8 repelling beads joined by 9 springs

Classical beads a to h move in a plane. Each of the springs ab, bc, bd, cd, de, ef, eh, fg, fh has the energy r²/2, and each of the 28 pairs of beads adds −ln r, r being their distance. Springs can cross. Enclose the lowest energy E₀.

Bounds are rounded outwards (lower ones down, upper ones up), the best c down, and energies in other dimensions up. Gaps come from the printed bounds.

For any w > 0, −ln r ≥ m(w) − wr²/2 with m = (1 + ln w)/2, and equality at w = 1/r². Giving each pair a weight w leaves Σ m(w) plus a quadratic form in the positions, with the matrix Ω = L − L(w), where L is the springs' graph Laplacian and L(w) that of the weights. So Ω ⪰ 0 proves E₀ ≥ Σ m(w).

Equal weights. The degrees are 1, 3, 2, 3, 3, 3, 1, 2, and det(λ − L) = λ(λ − 1)(λ − 3)(λ − 4)(λ² − 4λ + 1)(λ² − 6λ + 6). Its lowest nonzero root, 0.26795, must cover the eigenvalue 8w of L(w), so w = 0.03349 (rounded down) and E₀ ≥ −33.56.

Paths. There are 9, 8, 6, 4, 1 pairs at graph distances D = 1, 2, 3, 4, 5. Try w = c/D². By Cauchy–Schwarz a pair's r² is at most D times the sum of r² along a shortest path, so it loads each spring there by c/D, shared equally among such paths. The loads, divided by c, are
de: 1 + 4/2 + 6/3 + 4/4 + 1/5 = 6.2
bd ef: 1 + 2/2 + 3/3 + 3/4 + 1/5 = 3.95
ab fg: 1 + 2/2 + 1/3 + 2/4 + 1/5 = 3.0333
cd eh: 1 + 1/2 + 2/3 + 1/4 = 2.4167
bc fh: 1 + 1/2 = 1.5
Loads up to 1 keep Ω ⪰ 0, so c ≈ 0.1613. The unrounded c gives m ≈ −0.4123, −1.1054, −1.5109, −1.7986, −2.0217 and E₀ ≥ −30.84. Testing Ω directly allows c = 0.2398, for −25.29.

Free weights. E is convex in the Gram matrix of the beads, so its minimum in 7 dimensions is easy to find, and its unrounded distances give the best w, here rounded down.
pairs | D | r | w | m
ab fg | 1 | 1.702 | 0.345 | −0.03211
bc fh | 1 | 1.035 | 0.933 | 0.46532
bd ef | 1 | 2.138 | 0.218 | −0.26163
cd eh | 1 | 1.247 | 0.643 | 0.27919
de | 1 | 2.796 | 0.127 | −0.53178
ac gh | 2 | 2.700 | 0.137 | −0.49389
ad eg | 2 | 3.838 | 0.0678 | −0.84560
be df | 2 | 4.929 | 0.0411 | −1.09587
ce dh | 2 | 4.017 | 0.0619 | −0.89112
ae dg | 3 | 6.625 | 0.0227 | −1.39270
bf | 3 | 7.065 | 0.02 | −1.45601
bh cf | 3 | 6.138 | 0.0265 | −1.31531
ch | 3 | 5.251 | 0.0362 | −1.15935
af bg | 4 | 8.763 | 0.013 | −1.67140
ah cg | 4 | 7.824 | 0.0163 | −1.55830
ag | 5 | 10.461 | 0.00913 | −1.84809
Ω has the diagonal 0.389, 1.403, 0.146, 1.819, 1.819, 1.403, 0.389, 0.146, and exact elimination finds only the positive pivots 0.389, 0.301, 0.009, 0.289, 0.185, 0.06, 0.001. So E₀ ≥ −22.623. Weights of 14 digits (<0.01 s) give −22.596100, and with the best of 150 descents in 2D,
−22.596100 ≤ E₀ ≤ −22.596099.

Relative to the spring energy, which the virial theorem fixes at 14, the gap is 78% with equal weights, 59% with paths, 19% with the best c and under 0.0001% with free weights. The relaxed optimum spans 2 dimensions (numerically), with Σx² = 97.0, 0.409 along its principal axes. In 1D the best found is −22.585.